Diffusion coefficient of a two-lane exclusion process

Each site of an infinite chain is a rung, with no particle (0), one in the upper (U) or lower (L) lane, or both (2). Strings of adjacent sites change at these rates:
U0 ⇌ 0U: 4 both ways
UL ⇌ 02: 1 both ways
20 ⇌ LU: 1 both ways
2L ⇌ L2: 1/4 both ways
U ⇌ L: 1/2 forward, 1 back
In equilibrium the sites are independent, and 0, U, L, 2 have probabilities 1/6, 1/3, 1/6, 1/3. Particles are conserved, so there is no gap: if nothing else is conserved, hydrodynamics predicts that a wave of small wave number k relaxes at the rate Dk². Bound the Green–Kubo coefficient D.

Bounds are rounded outwards (lower ones down, upper ones up). Percentages come from the printed bounds, and the one after “at least” is rounded down.

The density is 7/6, and the particle number's variance per site is χ = 17/36. By the Varadhan–Spohn formula, Dχ is the infimum of ΣPc(d + δG)². The sum is over the forward moves, of probability P, rate c and particle displacement d, and δG is the change in any weighted count G of local patterns. G = 0 gives Dχ ≤ (1/18)(4) + (1/18) + (1/18) + (1/18)(1/4) = 25/72, so D ≤ 25/34.

Upper bounds. Let N count a pattern, with * for any site. Scaling one count optimally removes b²/A, where b = ΣPc·d·δG and A = ΣPc·δG². For G = N(2U) − N(U2), the flux Pc splits by (d, δG), apart from (0, 0), as (0, −1): 1/27, (0, 1): 1/27, (1, −2): 2/81, (1, −1): 10/81, (1, 0): 1/6, (1, 1): 5/162, (1, 2): 1/648. The distinct gains from a pattern of up to 2 sites that contains no 0, alone or less its mirror image:
G | b | A | D ≤
N(UL) | 1/72 | 127/648 | 0.7333
N(U2) | 5/72 | 103/648 | 0.6711
N(L2) | −1/48 | 119/1296 | 0.7253
N(LU) − N(UL) | −1/36 | 1/4 | 0.7288
N(2U) − N(U2) | −5/36 | 1/3 | 0.6128
N(2L) − N(L2) | 1/24 | 65/432 | 0.7109
Together, N(2U) − N(U2), N(LU) − N(UL) and N(2L) − N(L2) have A = [[144,−32,−46], [−32,108,50], [−46,50,65]]/432 and b = (−5/36, −1/36, 1/24). The weights −A⁻¹b = (0.413, 0.352, −0.255) remove b·A⁻¹b, and give D ≤ 0.5706.

Lower bounds. Take other reversible rates a, of either sign, on the same moves, such that forward minus backward rates in a window equal h(window less its last site) − h(window less its first). Then ΣPa·δG = 0 for every G, and Cauchy–Schwarz gives Dχ ≥ (ΣPad)²/Σ(Pa²/c).
With each rule padded to 2 sites (an odd extra site goes on the right), take a = 1 for U0→0U, 1 for UL→02, 1 for 20→LU, 1 for 2L→L2, and otherwise 0. Then h = [U] + [2], where brackets test a pattern. So Dχ ≥ (2/9)²/(25/72), and D ≥ 128/425.
With each rule padded to 3 sites (an odd extra site goes on the right), take a = 23 for U00→0U0, 23 for U0U→0UU, 23 for U0L→0UL, 23 for U02→0U2, 17 for UL0→020, 17 for ULU→02U, 17 for ULL→02L, 17 for UL2→022, 17 for 200→LU0, 17 for 20U→LUU, 17 for 20L→LUL, 17 for 202→LU2, 5 for 2L0→L20, 5 for 2LU→L2U, 5 for 2LL→L2L, 5 for 2L2→L22, 2 for 0UU→0LU, 2 for 0UL→0LL, 6 for 0U2→0L2, −2 for UU0→UL0, 4 for UU2→UL2, −2 for LU0→LL0, 4 for LU2→LL2, −6 for 2U0→2L0, −4 for 2UU→2LU, −4 for 2UL→2LL, and otherwise 0. Then h = 23[U*] − 2[UU] − 2[UL] − 6[U2] + 4[LU] + 4[LL] + 12[L2] + 17[2*]. So Dχ ≥ (31/9)²/(3721/72), and D ≥ 0.4861.

Optimizing over all patterns, or all such rates, within a window:
sites | independent choices of a | D ≥ | D ≤ | seconds
2 | 1 | 0.3011 | 0.5706 | <0.01
3 | 3 | 0.4861 | 0.5430 | 0.03
4 | 15 | 0.5010 | 0.5365 | 0.6
5 | 59 | 0.5230 | – | 1

So 0.5230 ≤ D ≤ 0.5365, a width of 2.5% of the upper bound. The uncorrelated estimate G = 0 is too high by at least 37%. With the same rates at other densities (a on 4 sites, G on 3):
density | bound from G = 0 | D ≥ | D ≤
31/110 | 2.133 | 1.845 | 1.951
13/20 | 1.483 | 1.105 | 1.214
45/28 | 0.3025 | 0.2246 | 0.2331
351/190 | 0.1507 | 0.1295 | 0.1313